An exciton in a polarizable monolayer in a magnetic field

The Rytova–Keldysh attraction with screening length r₀ = 2 is v = ∫₀^∞ e^(−t) dt/√(r² + 4t²). In excitonic units the relative motion in the continuum plane has H = −½∇² + V, with V = −v + 0.0000125r² for equal masses and zero pseudomomentum in a field B = 0.01. Enclose E, the second level with angular momentum m = 2.

Bounds are rounded outwards (lower ones down, upper ones up), and coefficients so as to lower each tangent and raise the parabola. Gaps and percentages come from the printed numbers.

On radial functions, with measure r dr, H = −½(d²/dr² + (1/r)d/dr) + 2/r² + V. Near 0, v ≈ 0.5 ln(2.246/r) + 0.25r, and far out v ≈ 1/r − 4/r³. Since V ≥ −1/r, the Coulomb level with one node, n = 7/2, gives E ≥ −1²/(2·3.5²) = −2/49. V is convex in 1/r, so it lies above its tangent at r = 12, 0.00206 − 0.98/r. Hence E ≥ 0.00206 − 0.98²/(2·3.5²) ≥ −0.03714. V is concave in r², so it lies below the parabola −0.0704 + 0.00006518r² that touches at r = 21. Its frequency is ω = √0.00013036, so E ≤ −0.0704 + 5ω ≤ −0.0133.

Some values, each from the unrounded v:
r | r·v | V | tangent | parabola
0.5 | 0.428 | −0.856 | −1.96 | −0.0704
2 | 0.755 | −0.377 | −0.488 | −0.0701
4 | 0.881 | −0.220 | −0.243 | −0.0694
8 | 0.955 | −0.119 | −0.120 | −0.0662
10 | 0.968 | −0.0956 | −0.0959 | −0.0639
20 | 0.991 | −0.0445 | −0.0469 | −0.0443
30 | 0.996 | −0.0219 | −0.0306 | −0.0117
40 | 0.998 | −0.00494 | −0.0224 | 0.0339
80 | 0.999 | 0.0675 | −0.0102 | 0.347

Temple's E ≥ ⟨H⟩ − variance/(ρ − ⟨H⟩) needs a floor ρ under all but two levels of m = 2. The tangent at r = 18, with n = 9/2, gives 0.01099 − 1.114²/(2·4.5²) ≥ −0.01966. That is used as ρ.

Lehmann's and Ritz's bounds from r² (1 + αr)exp(−αr), with a geometric sequence of α chosen afresh in each row. The moments (uncertified) are Ritz's, and the variance is that of the mixture with the highest Temple bound. Gaps are relative to the last ⟨v⟩.
functions | first α | ratio | ⟨r⟩ | ⟨v⟩ | variance | lower | upper | gap/⟨v⟩ | seconds, given the α
2 | 0.28 | 1.5 | 16.4 | 0.0780 | 9.8e-6 | −0.03316 | −0.03238 | 0.010 | 0.01
3 | 0.28 | 1.3 | 16.9 | 0.0751 | 7.0e-6 | −0.03296 | −0.03241 | 0.0073 | 0.01
4 | 0.3 | 1.3 | 16.8 | 0.0754 | 6.2e-7 | −0.032516 | −0.032468 | 6.3e-4 | 0.01
6 | 0.3 | 1.3 | 16.8 | 0.0755 | 3.7e-7 | −0.032494 | −0.032468 | 3.4e-4 | 0.02
9 | 0.2 | 1.2 | 16.7 | 0.0756 | 3.5e-8 | −0.0324818 | −0.0324789 | 3.8e-5 | 0.02
13 | 0.2 | 1.2 | 16.7 | 0.0756 | 6.8e-10 | −0.032479067 | −0.032479014 | 7.0e-7 | 0.03
18 | 0.1 | 1.2 | 16.7 | 0.0756 | 8.8e-11 | −0.0324790253 | −0.0324790184 | 9.1e-8 | 0.04

So −0.0324790253 ≤ E ≤ −0.0324790184. Half of the variance comes from r < 4.5 with two functions, and from r < 0.30 with 18. Relative to ⟨v⟩, the earlier lower bounds fall short of the best upper one by 11% (Coulomb) and 6.2% (tangent).

Some low levels:
m, level | tangent | parabola | lower | upper
0, 1 | −0.4776 | −0.2526 | −0.374575 | −0.374573
1, 1 | −0.1546 | −0.1017 | −0.141307 | −0.141304
0, 2 | −0.1546 | −0.0506 | −0.108069 | −0.108040
2, 1 | −0.0707 | −0.0506 | −0.067582 | −0.067581
1, 2 | −0.0707 | −0.0271 | −0.059630 | −0.059629
0, 3 | −0.0707 | −0.0133 | −0.048270 | −0.048250
So 2p lies at least 0.0332 below 2s.